Temple and Lehmann bounds for a linear potential with a Yukawa centre in the p wave

In the continuum in three dimensions, H = −∇² + V(r) (ħ = 1, mass ½), with V(r) = r − 4e^(−0.5r)/r. Bound the lowest level E with ℓ = 1, using N-term polynomials in r times r² e^(−1.5r) or in r² times r² e^(−0.4r²) as reduced radial functions. Errors are relative to the kinetic energy.

Bounds are rounded outwards (lower ones down, upper ones up), and Temple's parameter ρ is rounded down. Errors and the gap come from the printed numbers.

Temple's bound, E ≥ ⟨H⟩ − σ²/(ρ − ⟨H⟩) with σ² = ⟨H²⟩ − ⟨H⟩², follows from (H − E)(H − ρ) ≥ 0. It needs a ρ above ⟨H⟩ and no higher than the rest of this sector's spectrum. Interval arithmetic shows V ≥ 5.205 − 7.95/r. That Coulomb potential, a constant plus −b/r with b = 7.95, adds −b²/(2n + 4)² to that constant for n nodes. It therefore has its second level at 5.205 − (7.95/6)² ≈ 3.449, so take ρ = 3.44. For reference, node counting gives 2.25829215 < E < 2.25829217, with a kinetic energy near 2.03. The tables give the N-term Ritz upper bound, that state's variance and Temple bound, and Lehmann's lower bound. Brackets give errors from the middle of the node count's interval.

For u = r² e^(−1.5r), Hu/u = 6/r − 2.25 + r − 4e^(−0.5r)/r. ⟨1/r⟩ = 3/4 = 0.75, ⟨r⟩ = 5/3 ≈ 1.6666667 and ⟨e^(−0.5r)/r⟩ = 972/2401 ≈ 0.40483132, so ⟨H⟩ ≈ 2.297341. The square is 36/r² − 27/r + 17.0625 − 4.5r + r² − 48e^(−0.5r)/r² + 18e^(−0.5r)/r − 8e^(−0.5r) + 16e^(−r)/r², so ⟨H²⟩ ≈ 27.00000 − 20.25000 + 17.06250 − 7.50000 + 3.33333 − 22.67055 + 7.28696 − 3.70131 + 5.06250 ≈ 5.62343 and σ² ≈ 0.34565. Temple subtracts 0.34565/1.1427 ≈ 0.3025.
With u normalized and ru added, the matrices of 1, H and H² are S ≈ [[1, 1.66667], [1.66667, 3.33333]], H ≈ [[2.29734, 3.73268], [3.73268, 8.63398]] and G ≈ [[5.62343, 7.81949], [7.81949, 25.0547]]. From the unrounded entries, Ritz's equation is λ² − 6.92916λ + 10.6242 ≈ 0. Lehmann's bound, the best Temple bound in the span, is the root below ρ of det(G − ρH − λ(H − ρS)), here λ² − 10.8696λ + 19.0888 ≈ 0.
N | Ritz | its σ² | its Temple bound | Lehmann
1 | 2.298 (2.0%) | 0.346 | 1.99 (13%) | 1.99 (13%)
2 | 2.291 (1.6%) | 0.212 | 2.10 (7.8%) | 2.202 (2.8%)
3 | 2.25947 (0.058%) | 0.00717 | 2.2533 (0.25%) | 2.2541 (0.21%)
4 | 2.25894 (0.032%) | 0.0127 | 2.248 (0.51%) | 2.2541 (0.21%)
6 | 2.2582973 (0.00025%) | 0.000161 | 2.25816 (0.0065%) | 2.258226 (0.0033%)
8 | 2.25829302 (0.000042%) | 0.0000156 | 2.258279 (0.00065%) | 2.2582857 (0.00032%)
At N = 8 (0.2 s), the Ritz state's innermost 1% of probability carries 46% of σ², and its outermost 1% carries 32%. The node count's ρ = 4.16 would take Lehmann's bound to 2.2582889 (0.00016%).

For u = r² e^(−0.4r²), Hu/u = 4 + r − 0.64r² − 4e^(−0.5r)/r. ⟨r⟩ = 4√5/(3√π) ≈ 1.682088, ⟨r²⟩ = 25/8 = 3.125 and ⟨e^(−0.5r)/r⟩ ≈ 0.3314403, so ⟨H⟩ ≈ 2.356327. The square is 16 + 8r − 4.12r² − 1.28r³ + 0.4096r⁴ − 32e^(−0.5r)/r − 8e^(−0.5r) + 5.12r e^(−0.5r) + 16e^(−r)/r², so ⟨H²⟩ ≈ 16.00000 + 13.45671 − 12.87500 − 8.07402 + 5.60000 − 10.60609 − 3.57573 + 3.52729 + 2.75206 ≈ 6.20522 and σ² ≈ 0.65294. Temple subtracts 0.65294/1.0837 ≈ 0.6025.
Adding r²u gives S ≈ [[1, 3.125], [3.125, 13.6719]], H ≈ [[2.35633, 7.30214], [7.30214, 40.6509]] and G ≈ [[6.20522, 18.3253], [18.3253, 143.099]]. From the unrounded entries, Ritz's equation is λ² − 6.97036λ + 10.8712 ≈ 0. Lehmann's is λ² − 7.69195λ + 10.5266 ≈ 0.
N | Ritz | its σ² | its Temple bound | Lehmann
1 | 2.357 (4.9%) | 0.653 | 1.75 (25%) | 1.75 (25%)
2 | 2.356 (4.8%) | 0.643 | 1.76 (25%) | 1.78 (24%)
3 | 2.286 (1.4%) | 0.388 | 1.94 (16%) | 2.02 (12%)
4 | 2.282 (1.2%) | 0.368 | 1.96 (15%) | 2.02 (12%)
6 | 2.269 (0.53%) | 0.263 | 2.04 (11%) | 2.09 (8.3%)
8 | 2.2641 (0.29%) | 0.202 | 2.09 (8.3%) | 2.12 (6.8%)
At N = 8 (1.6 s), the Ritz state's innermost 1% of probability carries 73% of σ², and its outermost 1% carries 2%.

With ρ = 3.44, the tables give at best 2.2582857 ≤ E ≤ 2.25829302, a gap of 0.00036%.